The anatomy of a DQG certificate for boron trichloride (BCl₃) with B–Cl1 at 2.1 Å, (8e, 8o)

The model geometry is planar D3h, with these bond lengths in Å: each B–Cl 1.74. From there B–Cl1 is set to 2.1 Å, the pieces moving rigidly. H is the Coulomb Hamiltonian of 8 electrons in the 8 natural orbitals of a ¹A₁ CASSCF/def2-SVP solution, with 24 inner orbitals (11 a₁, 2 a₂, 3 b₁, 8 b₂) kept full. This finite model is defined by its integrals in double precision, and its lower bounds say nothing about the continuum.

Orbitals (C2v labels; main atomic weights):
1 (b₁): π(B–Cl2, B–Cl3); Cl2/Cl3 3p 78%, B 2p 18%
2 (b₂): σ(B–Cl2, B–Cl3); Cl2/Cl3 3p 71%, B 2p 27%
3 (a₁): σ(B–Cl2, B–Cl3); Cl2/Cl3 3p 68%, B 2s 21%
4 (a₁): σ(B–Cl1); Cl1 3p 67%, B 2p 20%
5 (a₁): σ*(B–Cl1); B 2s 32%, Cl1 3p 29%, B 2p 24%
6 (a₁): σ*(B–Cl2, B–Cl3); Cl2/Cl3 3p 27%, B 2p 27%, B 2s 19%, non-valence 18%
7 (b₂): σ*(B–Cl2, B–Cl3); B 2p 43%, Cl2/Cl3 3p 25%, non-valence 22%
8 (b₁): π*(B–Cl); B 2p 72%, Cl2/Cl3 3p 17%

The determinant Φ with occupations |22220000⟩ lies at −1402.8217 hartree. E is H's lowest singlet eigenvalue, in millihartree (mEh) from there, and −E will be called the correlation energy. Which spin and symmetry blocks of the D, Q and G conditions carry the lower bound, and which squares hold its slack?

Energy bounds are rounded outwards (lower ones down, upper ones up). The gaps and percentages that follow come from the printed numbers, except the channels' shares in Φ and Ψ, which are rounded to add up to 100%.

⟨H⟩ is linear in the one- and two-electron density matrices (the moments), so its minimum under conditions that every state obeys is a lower bound, here certified in interval arithmetic. The minimizing moments are called the optimum. With annihilators a, occupations n = a†a and their total N, ⟨B†B⟩ ≥ 0 for any linear combination B of monomials aa (D), a†a† (Q) or a†a (G). For aaa (T1) or a†aa (T2), the three-electron terms cancel in ⟨B†B + BB†⟩ ≥ 0. T2′ is ⟨B†B + CC†⟩ ≥ 0, where C is of type a†aa and B adds single annihilators to it. The moments are spin-invariant, and obey the sum rules ⟨X(N − 8)⟩ = ⟨XS_z⟩ = 0 for X = 1 or a†a. So the 8 electrons form 10 singlet and 18 triplet pairs, as do the 8 holes. The singlet operators are P(p,q) = (a_p↑a_q↓ + a_q↑a_p↓)/√2, P(p,p) = a_p↑a_p↓ and C(p,q) = (a†_p↑a_q↑ + a†_p↓a_q↓)/√2, and the triplets are represented by R(p,q) = a_p↑a_q↑ and M(p,q) = a†_p↑a_q↓. Each condition thus splits into a singlet and a triplet channel, which are matrices with a row for each operator.

Full CI (492 ¹A₁ functions) gives a state Ψ with the leading weights |22220000⟩ 0.954, |22202000⟩ 0.015, |21120110⟩ 0.0054, |11220011⟩ 0.0036, |12120101⟩ 0.0036, |20220020⟩ 0.0023 and occupations 1.986, 1.980, 1.979, 1.962, 0.039, 0.019, 0.018, 0.016. Ψ proves E ≤ −64.1205 and is numerically exact, so a lower bound's gap to that is its own slack. DQG gives E ≥ −70.11 in 0.2 s, a gap of 5.9895 mEh, or 9.3% of the correlation energy.

The multipliers found write H − L = Σ w B†B, with L the bound and w ≥ 0 in mEh, up to the sum rules and the spin average. So in Φ the squares add up to −L = 70.11 mEh. These are the largest, with the leading terms of each normalized B (all such details are uncertified).
block | terms of B that annihilate Φ | its other terms | w | ⟨B†B⟩ in Φ | product
G singlet A₁ | 0.60 C(2,7) − 0.57 C(3,6) − 0.32 C(1,8) + … | 0.11 C(1,1) − 0.10 C(8,1) + 0.10 C(7,2) − 0.09 C(6,3) − 0.09 C(5,4) + … | 988 | 0.038 | 37.5
G singlet A₁ | 0.77 C(4,5) − 0.32 C(3,6) + 0.24 C(5,5) + … | 0.29 C(4,4) − 0.16 C(3,3) + 0.09 C(5,4) − 0.07 C(1,1) − 0.07 C(2,2) + … | 496 | 0.0086 | 4.27
D singlet A₁ | 0.80 P(8,8) + 0.40 P(7,7) + 0.30 P(6,6) + … | 0.08 P(3,3) + 0.05 P(1,1) + 0.05 P(4,4) + 0.04 P(2,2) − 0.03 P(3,4) | 275 | 0.013 | 3.58
Q singlet A₁ | 0.70 P†(3,3) + 0.61 P†(2,2) + 0.32 P†(1,1) + … | 0.07 P†(6,6) + 0.06 P†(8,8) + 0.06 P†(7,7) + 0.04 P†(5,5) − 0.02 P†(5,6) | 249 | 0.014 | 3.49
That is 70% of the sum.

In Ψ they add up to the gap, and the bound would be exact if every B annihilated Ψ. These are the largest there.
block | terms of B that annihilate Φ | its other terms | w | ⟨B†B⟩ in Ψ | product
G singlet B₂ | 0.48 C(2,3) − 0.44 C(7,6) + 0.42 C(3,2) + … | −0.01 C(7,3) + 0.01 C(6,2) − 0.01 C(5,2) + … | 554 | 0.00086 | 0.476
G singlet B₁ | 0.67 C(3,8) + 0.37 C(1,6) − 0.28 C(5,8) + … | 0.04 C(8,3) − 0.03 C(8,4) − 0.01 C(5,1) | 287 | 0.0016 | 0.459
D singlet A₁ | 0.80 P(8,8) + 0.40 P(7,7) + 0.30 P(6,6) + … | 0.08 P(3,3) + 0.05 P(1,1) + 0.05 P(4,4) + 0.04 P(2,2) − 0.03 P(3,4) | 275 | 0.0014 | 0.385
G singlet A₁ | 0.60 C(2,7) − 0.57 C(3,6) − 0.32 C(1,8) + … | 0.11 C(1,1) − 0.10 C(8,1) + 0.10 C(7,2) − 0.09 C(6,3) − 0.09 C(5,4) + … | 988 | 0.00035 | 0.346
That is 28% of the sum.

Each channel's share of those two sums, over all its squares before rounding, and the bound without it:
channel | rows | in Φ | in Ψ | E ≥ without it | factor on the gap
D singlet | 36 | 8% | 10% | −72.99 | ×1.48
D triplet | 28 | < 1% | 4% | −70.35 | ×1.04
Q singlet | 36 | 10% | 7% | −72.12 | ×1.34
Q triplet | 28 | < 1% | 5% | −70.13 | ×1.00
G singlet | 64 | 68% | 51% | −367 | ×50.6
G triplet | 64 | 14% | 23% | −73.78 | ×1.61

Without the G singlet, the optimum violates G, for example on orbitals 1 [π(B–Cl2, B–Cl3)], 2 [σ(B–Cl2, B–Cl3)], 7 [σ*(B–Cl2, B–Cl3)] and 8 [π*(B–Cl)]. Take B₁ = a†₇↓a₂↓, B₂ = a†₈↑a₁↑ and B₃ = a†₂↑a₇↑.
rounded mean of | Ψ | optimum
B₁†B₁ = n₂↓(1−n₇↓) = n₂↓ − n₂↓n₇↓ | 0.988 | 0.932
B₂†B₂ = n₁↑(1−n₈↑) = n₁↑ − n₁↑n₈↑ | 0.991 | 0.918
B₃†B₃ = (1−n₂↑)n₇↑ = n₇↑ − n₂↑n₇↑ | 0.007 | 0.068
B₁†B₂ = a†₂↓a₇↓a†₈↑a₁↑ = −a†₂↓a†₈↑a₇↓a₁↑ | −0.005 | −0.008
B₁†B₃ = a†₂↓a₇↓a†₂↑a₇↑ = a†₂↑a†₂↓a₇↓a₇↑ | −0.049 | −0.248
B₂†B₃ = a†₁↑a₈↑a†₂↑a₇↑ = −a†₁↑a†₂↑a₈↑a₇↑ | 0.029 | 0.242
For B = B₁ − B₂ + 3B₃, the last column gives ⟨B†B⟩ = 0.932 + 0.918 + 9×0.068 + 2×0.008 − 6×0.248 − 6×0.242 = −0.462, against 1.584 in Ψ.

Without the G triplet, the optimum violates G, for example on orbitals 1 [π(B–Cl2, B–Cl3)] and 8 [π*(B–Cl)]. Take B₁ = a†₁↑a₁↓ and B₂ = a†₈↑a₈↓.
rounded mean of | Ψ | optimum
B₁†B₁ = (1−n₁↑)n₁↓ = n₁↓ − n₁↑n₁↓ | 0.0048 | 0.0057
B₂†B₂ = (1−n₈↑)n₈↓ = n₈↓ − n₈↑n₈↓ | 0.0048 | 0.0011
B₁†B₂ = a†₁↓a₁↑a†₈↑a₈↓ = a†₁↓a†₈↑a₈↓a₁↑ | −0.0044 | −0.0059
In the last column the cross term's size exceeds the Cauchy–Schwarz limit √(0.0057×0.0011) = 0.0025. For B = B₁ + B₂, ⟨B†B⟩ = 0.0057 + 0.0011 − 2×0.0059 = −0.0050, against 0.0008 in Ψ.

Without the D singlet, the optimum violates D, for example on orbitals 4 [σ(B–Cl1)], 5 [σ*(B–Cl1)] and 7 [σ*(B–Cl2, B–Cl3)]. Take B₁ = a₄↓a₄↑, B₂ = a₅↓a₅↑ and B₃ = a₇↓a₇↑.
rounded mean of | Ψ | optimum
B₁†B₁ = n₄↑n₄↓ | 0.979 | 0.978
B₂†B₂ = n₅↑n₅↓ | 0.016 | 0.018
B₃†B₃ = n₇↑n₇↓ | 0.003 | 0.003
B₁†B₂ = a†₄↑a†₄↓a₅↓a₅↑ | −0.124 | −0.131
B₁†B₃ = a†₄↑a†₄↓a₇↓a₇↑ | −0.003 | −0.024
B₂†B₃ = a†₅↑a†₅↓a₇↓a₇↑ | 0.001 | −0.004
For B = B₁ + 5B₂ + 5B₃, the last column gives ⟨B†B⟩ = 0.978 + 25×0.018 + 25×0.003 − 10×0.131 − 10×0.024 − 50×0.004 = −0.247, against 0.234 in Ψ.

Without the Q singlet, the optimum violates Q, for example on orbitals 2 [σ(B–Cl2, B–Cl3)], 4 [σ(B–Cl1)] and 5 [σ*(B–Cl1)]. Take B₁ = a†₅↑a†₅↓, B₂ = a†₄↑a†₄↓ and B₃ = a†₂↑a†₂↓.
rounded mean of | Ψ | optimum
B₁†B₁ = (1−n₅↑)(1−n₅↓) = 1 − n₅↑ − n₅↓ + n₅↑n₅↓ | 0.977 | 0.977
B₂†B₂ = (1−n₄↑)(1−n₄↓) = 1 − n₄↑ − n₄↓ + n₄↑n₄↓ | 0.017 | 0.017
B₃†B₃ = (1−n₂↑)(1−n₂↓) = 1 − n₂↑ − n₂↓ + n₂↑n₂↓ | 0.004 | 0.004
B₁†B₂ = a₅↓a₅↑a†₄↑a†₄↓ = a†₄↑a†₄↓a₅↓a₅↑ | −0.124 | −0.127
B₁†B₃ = a₅↓a₅↑a†₂↑a†₂↓ = a†₂↑a†₂↓a₅↓a₅↑ | −0.011 | −0.029
B₂†B₃ = a₄↓a₄↑a†₂↑a†₂↓ = a†₂↑a†₂↓a₄↓a₄↑ | 0.001 | −0.007
For B = B₁ + 5B₂ + 4B₃, the last column gives ⟨B†B⟩ = 0.977 + 25×0.017 + 16×0.004 − 10×0.127 − 8×0.029 − 40×0.007 = −0.316, against 0.178 in Ψ.

Without the D triplet, the optimum violates D, for example on orbitals 2, 3 [σ(B–Cl2, B–Cl3)], 5 [σ*(B–Cl1)] and 6, 7 [σ*(B–Cl2, B–Cl3)]. Take B₁ = a₅↑a₂↑, B₂ = a₆↑a₂↑ and B₃ = a₇↑a₃↑.
rounded mean of | Ψ | optimum
B₁†B₁ = n₂↑n₅↑ | 0.01847 | 0.01729
B₂†B₂ = n₂↑n₆↑ | 0.00725 | 0.00700
B₃†B₃ = n₃↑n₇↑ | 0.00719 | 0.00665
B₁†B₂ = n₂↑a†₅↑a₆↑ | 0.00105 | 0.00263
B₁†B₃ = a†₂↑a†₅↑a₇↑a₃↑ | −0.00216 | −0.00216
B₂†B₃ = a†₂↑a†₆↑a₇↑a₃↑ | 0.00668 | 0.00663
For B = B₁ − 3B₂ + 3B₃, the last column gives ⟨B†B⟩ = 0.01729 + 9×0.00700 + 9×0.00665 − 6×0.00263 − 6×0.00216 − 18×0.00663 = −0.00794, against 0.00893 in Ψ.

Dropping a single symmetry block of G gives these lower bounds, and factors on the gap.
symmetry | rows | singlet | triplet
A₁ | 24 | −367 (×50.6) | −72.75 (×1.44)
A₂ | 8 | −70.70 (×1.10) | −70.19 (×1.01)
B₁ | 16 | −71.86 (×1.29) | −70.46 (×1.06)
B₂ | 16 | −79.62 (×2.59) | −70.94 (×1.14)

Adding three-index channels to DQG, one at a time:
added | rows | E ≥ | gap closed | seconds
T1 doublet | 168 | −65.782 | 72% | 0.3
T1 quartet | 56 | −69.11 | 17% | 0.2
T2′ doublet | 520 | −64.3021 | 97% | 1.6
T2′ quartet | 224 | −66.057 | 68% | 0.4
all four | 968 | −64.3021 | 97% | 2.1